Local energies of the spin-½ Heisenberg dimerized J₁–J₂ chain

Each cell n ∈ ℤ has spins aₙ and bₙ of length ½ (ħ = 1), and

H = Σₙ [aₙ·bₙ + 0.5 bₙ·aₙ₊₁ + 1.5 (aₙ·aₙ₊₁ + bₙ·bₙ₊₁)].

Bound the ground-state energy per cell, e, by Barta's inequality with Jastrow functions.

Bounds are rounded outwards (lower ones down, upper ones up). Gaps come from the printed bounds.

No pattern of turns by π about z, repeating every one or two cells, makes all off-diagonal elements negative. So replace each by minus its size, which gives an energy e′ ≤ e. The gaps below include e − e′. The ground state is then nonnegative, so for any ψ > 0, e′ is an average of the local energy Hψ/ψ per cell over configurations, and at least its minimum. A pattern lists the sites in the order a₁, b₁, a₂, … and repeats.

For ψ = 1 the local energy is 1.125 on ↑↑, −0.375 on ↑↓, −1.125 on ↑↑↑↓, −2.375 on ↑↑↓↓, −2.875 on ↑↓↓↑ and −49/24 on ↑↓↑↓↓↑, and a search of all patterns finds nothing lower than −2.875.

For ψ = Πₙ u^(2 aᶻₙbᶻₙ) v^(2 bᶻₙaᶻₙ₊₁), lowering aᶻₙ and raising bᶻₙ multiplies ψ by v^(−2bᶻₙ₋₁ + 2aᶻₙ₊₁); lowering bᶻₙ and raising aᶻₙ₊₁, by u^(−2aᶻₙ + 2bᶻₙ₊₁); lowering aᶻₙ and raising aᶻₙ₊₁, by u^(−2bᶻₙ + 2bᶻₙ₊₁) v^(−2bᶻₙ₋₁ + 2bᶻₙ); lowering bᶻₙ and raising bᶻₙ₊₁, by u^(−2aᶻₙ + 2aᶻₙ₊₁) v^(−2aᶻₙ₊₁ + 2aᶻₙ₊₂) (with the values before the move).

pattern | local energy | at u = 11/9, v = 13/10
↑↑ | 1.125 | 1.1250
↑↓ | 0.375 − 0.5v² − 0.25u² | −0.8435
↑↑↑↓ | −1.125 | −1.1250
↑↑↓↓ | −0.625 − 0.25u⁻² − 1.5u⁻²v² | −2.4893
↑↓↓↑ | −0.875 − 0.5v⁻² − 1.5u²v⁻² | −2.49674
↑↑↓↑↑↓ | −0.875 − 0.5(v² + u²) | −2.4669

Each piece of the local energy depends on at most five consecutive spins, so a configuration is a path through overlapping words, and the lowest is a cycle. The table shows a few, including the lowest from a search of them all, the pattern ↑↓↓↑, so e ≥ −2.4968.

For ψ = Πₙ u^(2 aᶻₙbᶻₙ) v^(2 (aᶻₙaᶻₙ₊₁ + bᶻₙbᶻₙ₊₁)) w^(2 bᶻₙaᶻₙ₊₁), lowering aᶻₙ and raising bᶻₙ multiplies ψ by v^(−2aᶻₙ₋₁ + 2bᶻₙ₋₁ − 2aᶻₙ₊₁ + 2bᶻₙ₊₁) w^(−2bᶻₙ₋₁ + 2aᶻₙ₊₁); lowering bᶻₙ and raising aᶻₙ₊₁, by u^(−2aᶻₙ + 2bᶻₙ₊₁) v^(−2bᶻₙ₋₁ + 2aᶻₙ − 2bᶻₙ₊₁ + 2aᶻₙ₊₂); lowering aᶻₙ and raising aᶻₙ₊₁, by u^(−2bᶻₙ + 2bᶻₙ₊₁) v^(−2aᶻₙ₋₁ + 2aᶻₙ₊₂) w^(−2bᶻₙ₋₁ + 2bᶻₙ); lowering bᶻₙ and raising bᶻₙ₊₁, by u^(−2aᶻₙ + 2aᶻₙ₊₁) v^(−2bᶻₙ₋₁ + 2bᶻₙ₊₂) w^(−2aᶻₙ₊₁ + 2aᶻₙ₊₂).

pattern | local energy | at u = 11/13, v = 3/4, w = 13/14
↑↑ | 1.125 | 1.1250
↑↓ | 0.375 − 0.5v⁻⁴w² − 0.25u²v⁻⁴ | −1.5533
↑↑↑↓ | −0.375 − 0.75v² | −0.7969
↑↑↓↓ | −0.625 − 1.5u⁻²v²w² − 0.25u⁻²v⁴ | −1.7516
↑↓↓↑ | −0.875 − 0.5v⁴w⁻² − 1.5u²v²w⁻² | −1.7591
↑↑↑↑↓↓↓↓ | 0.25 − 0.75u⁻²v⁻² − 0.125u⁻² | −1.7868
↑↓↑↓↓↑↓↑ | −0.75 − 0.75u²v⁻² − 0.125u² | −1.79413

With words of seven spins, the search finds no cycle below the pattern ↑↓↑↓↓↑↓↑, so e ≥ −1.7942.

A matrix-product state of bond dimension 32 gives e ≤ −1.437. Each row below optimizes one factor for every product of z components of its type and of even degree. Distances count places in the order above. The factors printed above were simplified, so a row of the same type can do better. A gap is the distance to −1.437 as a fraction of |e| ≈ 1.437.

products | factors | e ≥ | gap | some lowest patterns | time
pairs, distance ≤ 1 | 2 | −2.491 | 73% | ↑↑↓↓, ↑↓↓↑, ↑↑↓↑↑↓ | 0.01 s
pairs, distance ≤ 2 | 4 | −1.774 | 23% | ↑↑↓↓, ↑↓↓↑, ↑↑↑↑↓↓↓↓ | 0.04 s
pairs, distance ≤ 3 | 6 | −1.770 | 23% | ↑↑↓↓, ↑↓↓↑, ↑↑↑↑↓↓↓↓ | 0.03 s
pairs, distance ≤ 4 | 8 | −1.762 | 23% | ↑↓, ↓↑, ↑↑↓↓ | 0.06 s
pairs, distance ≤ 5 | 10 | −1.762 | 23% | ↑↓, ↓↑, ↑↑↓↓ | 0.3 s
pairs, distance ≤ 6 | 12 | −1.708 | 19% | ↑↓, ↓↑, ↑↑↓↓ | 2 s
degree ≤ 4, distance ≤ 3 | 8 | −1.760 | 22% | ↑↑↓↓, ↑↓↓↑, ↑↑↑↑↓↓↓↓ | 0.05 s
degree ≤ 4, distance ≤ 4 | 16 | −1.725 | 20% | ↓↑, ↑↑↓↓, ↑↓↓↑ | 0.2 s

So local energies and that state give −1.708 ≤ e ≤ −1.437. The lower bound comes from the optimized factors of the row “pairs, distance ≤ 6”, by a separate certificate that is not printed. For comparison, locally translation-invariant density matrices on ten spins give e ≥ −1.473 (0.6 s), a gap of 0.036, which is 7.5 times narrower than the 0.271 of local energies. Altogether, with those density matrices, −1.473 ≤ e ≤ −1.437.